Ground-state bootstrap of three coupled Kerr oscillators with two-photon driving

Bosonic modes a, b and c have, with no cut-off on the number of quanta,
  H = a†²a² + a†a + 2b†²b² − (b†² + b²) + 2c†²c² − c†c + (a†b + b†a) − 0.25(a†c† + ac).
Bound its lowest eigenvalue E₀ on both sides.

Bounds, including derived ones, are rounded outwards (lower ones down, upper ones up). Widths and growth factors come from the printed numbers.

Means are taken in a ground state, averaged over (a, b, c) → (−a, −b, −c) and complex conjugation, so they are real. The equations of motion are
  [a, H] = 2a†a² + a + b − 0.25c†
  [b, H] = 4b†b² + a − 2b†
  [c, H] = 4c†c² − 0.25a† − c
Stationarity, ⟨[O, H]⟩ = 0, gives
  O = a²: 4⟨a†a³⟩ + 4⟨a²⟩ + 2⟨ab⟩ − 0.5⟨c†a⟩ = 0
  O = a†b: −2⟨a†b†a²⟩ + 4⟨b†²ab⟩ + ⟨a†a⟩ − 2⟨ab⟩ − ⟨b†a⟩ − ⟨b†b⟩ + 0.25⟨bc⟩ = 0
  O = ab: 2⟨a†a²b⟩ + 4⟨b†ab²⟩ + ⟨a²⟩ + ⟨ab⟩ − 2⟨b†a⟩ + ⟨b²⟩ − 0.25⟨c†b⟩ = 0
  O = b²: 8⟨b†b³⟩ + 2⟨ab⟩ + 4⟨b²⟩ − 4⟨b†b⟩ − 2 = 0
  O = c²: 8⟨c†c³⟩ − 0.5⟨c†a⟩ + 2⟨c²⟩ = 0
No operator lowers the ground energy, so ⟨O†[H, O]⟩ ≥ 0:
  O = a: −2⟨a†²a²⟩ − ⟨a†a⟩ − ⟨b†a⟩ + 0.25⟨ac⟩ ≥ 0
  O = a†: 2⟨a†²a²⟩ + 5⟨a†a⟩ + ⟨b†a⟩ − 0.25⟨ac⟩ + 1 ≥ 0
  O = b: −4⟨b†²b²⟩ − ⟨b†a⟩ + 2⟨b²⟩ ≥ 0
  O = b†: 4⟨b†²b²⟩ + ⟨b†a⟩ − 2⟨b²⟩ + 8⟨b†b⟩ ≥ 0
  O = a†a: −⟨b†a⟩ + 0.25⟨ac⟩ ≥ 0
  O = a†b: 2⟨a†²b†a²b⟩ − 4⟨a†b†²ab²⟩ − ⟨a†b†a²⟩ + 2⟨a†ab²⟩ + 5⟨a†b†ab⟩ + ⟨b†²ab⟩ − 0.25⟨b†abc⟩ − 4⟨b†²b²⟩ − ⟨b†a⟩ + 2⟨b²⟩ + ⟨b†b⟩ ≥ 0

For a short certificate, H equals −2.9 + 0.8(c†²)(c²) + v†Gv, where the positive pivots of G's Gaussian elimination show that it is a sum of squares:
  v = (b², ac, c†c, b†b, b†a, a†b, a†a, 1), G = [1.54, 0, 0, 0, 0, 0, 0, −1; 0, 0.31, 0, 0, 0, 0, 0, −0.25; 0, 0, 1.2, 0, 0.04, −0.04, −0.155, −1.1; 0, 0, 0, 0.46, 0.195, −0.195, −0.287, −0.35; 0, 0, 0.04, 0.195, 0.334, 0, −0.336, 0.225; 0, 0, −0.04, −0.195, 0, 0.24, 0.336, 0.244; 0, 0, −0.155, −0.287, −0.336, 0.336, 1, −0.167; −1, −0.25, −1.1, −0.35, 0.225, 0.244, −0.167, 2.9], pivots ≈ 1.5, 0.31, 1.2, 0.46, 0.25, 0.13, 0.015, 0.043
    v†Gv = a†²a² + 2b†²b² + 1.2c†²c² + a†a + (a†b + b†a) − 0.25(a†c† + ac) − (b†² + b²) − c†c + 2.9
So E₀ ≥ −2.9.

By themselves, squares O†O with O above degree 2 add nothing, since their leading terms can't cancel. They count in the rows that impose both ⟨O†O⟩ ≥ 0 and ⟨O†[H, O]⟩ ≥ 0. The table has the least and greatest ⟨H⟩ that the constraints allow, for all O up to a degree, from exactly checked semidefinite duals. The width between them is relative to 1.03, the best upper bound's gain over the best coherent state, whose energy is about −1.222.

constraints | free moments | lower | upper | width | seconds
squares only | 78 | −2.289 | none | — | 0.2
both, degree 2 | 144 | −2.289 | −0.608 | 1.6 | 1
both, degree 3 | 502 | −2.2576 | −2.114 | 0.14 | 71

A trial state with 18 oscillator states a mode gives E₀ ≤ −2.2502. With constraints left out at degree 3, each bound's distance from the opposite end of the best interval, [−2.2576, −2.2502], grows by the factor in brackets:

restriction | lower | upper
O above degree 2 only annihilates | −2.268 (×2.4) | −1.212 (×7.3)
O above degree 2 has at most one creation operator | −2.265 (×2.0) | −1.579 (×4.7)
no O above degree 2 mixes modes | −2.273 (×3.1) | −1.616 (×4.5)
⟨O†[H, O]⟩ ≥ 0 only to degree 2, stationarity kept | −2.2576 (×1.0) | −1.865 (×2.7)
⟨O†O⟩ only to degree 2 | −2.272 (×2.9) | −1.579 (×4.7)

With ⟨H⟩ at most the trial state's energy, the constraints bound other means, beside uncertified values.

mean of | certified at degree 3 | an optimum with squares only
a†a | [0.350, 0.374] | 0.46
b†b | [0.856, 0.880] | 0.91
c†c | [0.990, 1.002] | 0.99
a†²a² | [0.0321, 0.0386] | 0.034
a†² + a² | [0.309, 0.325] | 0.31
a†b + b†a | [−1.117, −1.080] | −1.25
a†b† + ab | [−0.744, −0.713] | −0.80
a†b†ab | [0.139, 0.165] | 0.26

The best coherent state, rounded to a = −0.6, b = 0.8 and c = −0.6, gives E₀ ≤ −1.212. On the Fock states |0, 1, 1⟩, |0, 3, 1⟩, |1, 0, 1⟩, |1, 2, 1⟩, |2, 1, 1⟩,
  H = [−1, −√6, 1, 0, 0; −√6, 11, 0, √3, 0; 1, 0, 0, −√2, 0; 0, √3, −√2, 4, 2; 0, 0, 0, 2, 3],
and the vector (1, 0.22, −0.62, −0.23, 0.09) gives E₀ ≤ −2.14. The ratio ⟨a†²a²⟩/⟨a†a⟩² is in [0.229, 0.316], so the number distribution is narrower than Poisson's. The covariance of a†a and b†b is negative, in [−0.191, −0.134].